Lowest energy at 10 flux quanta per cell in a hexagonal lattice with plane group p3

A spinless charge in the infinite plane has H = (−i∇ − A)² + V, with

V = −0.2 C₁ + 0.05 C₂
C₁ = cos x + cos y + cos(x − y)
C₂ = sin(3x − y) − sin(2x − 3y) − sin(x + 2y)

The coordinates are the phases bᵢ·r of the cell's reciprocal basis, so ∇² = ∂x² + ∂x∂y + ∂y², with energies in units of ħ²b₁²/2m. Reciprocal vectors G = (h, j) have integer entries, and |G|² = h² + hj + j². Lengths are in units of 1/b₁. The field B = curl A is uniform, and B times the cell's area is 2π × 10. Bound the bottom E₀ of the spectrum.

Bounds are rounded outwards (lower ones down, upper ones up) unless marked ≈, and the factors exp(−X/2) and √(1 − exp(−X)) below are rounded up. Percentages come from the printed numbers.

The cell's area is 4π²/√0.75, so B ≈ 1.3783222, and without V the Landau levels are (2n + 1)B. Term by term V ≥ −(0.2×3 + 0.05×3) = −0.75, and subdividing the cell proves V ≥ v = −0.601. Hence E₀ ≥ B + v ≥ 0.777. By the diamagnetic inequality, E₀ is also at least its value with no field, which plane waves put above −0.071. To mix the two, let K = (−i∇ − A)² ≥ B and write H = 0.9K + (0.1K + V). The bracket is at least the bottom of −0.1∇² + V, which plane waves put above −0.372. So E₀ ≥ 0.9B − 0.372 ≥ 0.868, better than either.

Let P project on the lowest Landau level. It turns a wave exp(iG·r) into exp(−X/2) times a unitary, with X = |G|²/2B. These are the waves of V and V²:

wave | G² | sum of coefficients' sizes ≤ | X | exp(−X/2) ≤
C₁ | 1 | 3 | 0.363 | 0.835
C₂ | 7 | 3 | 2.54 | 0.281
C₃ = cos(2x − y) + cos(x − 2y) + cos(x + y) | 3 | 3 | 1.088 | 0.581
C₄ = sin(2x − y) − sin(x − 2y) − sin(x + y) | 3 | 3 | 1.088 | 0.581
C₅ = cos 2x + cos 2y + cos(2x − 2y) | 4 | 3 | 1.45 | 0.485
C₆ = sin 2x − sin 2y − sin(2x − 2y) | 4 | 3 | 1.45 | 0.485
C₇ = cos(3x − y) + cos(2x − 3y) + cos(x + 2y) | 7 | 3 | 2.54 | 0.281
C₈ = sin(3x − 2y) − sin(2x + y) − sin(x − 3y) | 7 | 3 | 2.54 | 0.281
C₉ = sin 3x − sin 3y − sin(3x − 3y) | 9 | 3 | 3.26 | 0.196
C₁₀ = sin(4x − 2y) − sin(2x − 4y) − sin(2x + 2y) | 12 | 3 | 4.35 | 0.114
C₁₁ = sin(4x − y) − sin(3x − 4y) − sin(x + 3y) | 13 | 3 | 4.72 | 0.095
C₁₂ = cos(5x − 4y) + cos(4x + y) + cos(x − 5y) | 21 | 3 | 7.62 | 0.023
C₁₃ = cos(6x − 2y) + cos(4x − 6y) + cos(2x + 4y) | 28 | 3 | 10.2 | 0.007

So ‖PVP‖ ≤ 0.6×0.835 + 0.15×0.281 = 0.54315. Each wave leaks out of the level with amplitude √(1 − exp(−X)), so the squared coupling to higher levels is at most (0.6×0.552 + 0.15×0.96)² ≤ 0.226. It's also at most ‖PV²P‖, and
V² = 0.06375 + 0.04 C₁ + 0.04 C₃ − 0.01 C₄ + 0.02 C₅ − 0.01 C₆ − 0.0025 C₇ − 0.01 C₈ − 0.01 C₉ − 0.01 C₁₀ − 0.01 C₁₁ + 0.0025 C₁₂ − 0.00125 C₁₃
makes that at most 0.06375 + 0.12×0.835 + 0.12×0.581 + 0.03×0.581 + 0.06×0.485 + 0.03×0.485 + 0.0075×0.281 + 0.03×0.281 + 0.03×0.196 + 0.03×0.114 + 0.03×0.095 + 0.0075×0.023 + 0.00375×0.007 ≤ 0.318. The two blocks of H are at least B − 0.54315 ≥ 0.8351 and 3B + v ≥ 3.5339. The 2×2 matrix with that diagonal and squared coupling 0.226 gives E₀ ≥ 0.753, which is no improvement. From above, the level's Gaussian state damps each wave by exp(−X). Centred at (0, 0)π, where C₁ ≈ 3.00 and C₂ ≈ 0, it gives E₀ ≤ 0.961.

The unitaries for (1, 0) and (0, 1) commute up to exp(±2πi × 1/10), so they reduce to 10×10 clock and shift matrices, times phases exp(iθ₁) and exp(iθ₂). Now let P keep N levels. At each θ, Ritz's method gives an upper bound. Any E < (2N + 1)B + v is a lower one if no eigenvalue falls below it on subtracting [PV²P − (PVP)²]/[(2N + 1)B + v − E] (Schur). The best state's energy is stationary in θ, so a grid of half-spacing δ misses it by at most ½Σ|V(G)|(|h| + |j|)²δ² ≈ 1.85δ², an allowance that the lower bounds include.

N | (2N + 1)B + v | E₀ ≥ | E₀ ≤ | width/(B − E₀) | allowance for θ | time
1 | 3.53 | 0.949 | 0.960 | 2.6% | 6.3×10⁻⁵ | 2.8 s
2 | 6.29 | 0.95123 | 0.95200 | 0.18% | 6.3×10⁻⁵ | 3.4 s
4 | 11.80 | 0.95142 | 0.95161 | 0.045% | 6.3×10⁻⁵ | 5.2 s
8 | 22.83 | 0.951443 | 0.951507 | 0.015% | 6.3×10⁻⁵ | 23 s

So 0.951443 ≤ E₀ ≤ 0.951507, and the lattice lowers the energy by between 0.426815 and 0.426880. The lowest level's upper bound alone finds 98% of the proved 0.426815. At other fields:

flux quanta | B | E₀ | B − E₀
0 | 0 | [−0.071, −0.070] | [0.070, 0.071]
5 | 0.6892 | [0.367, 0.368] | [0.321, 0.323]
10 | 1.3783222 | [0.951443, 0.951507] | [0.426815, 0.426880]
20 | 2.7566 | [2.250, 2.253] | [0.503, 0.507]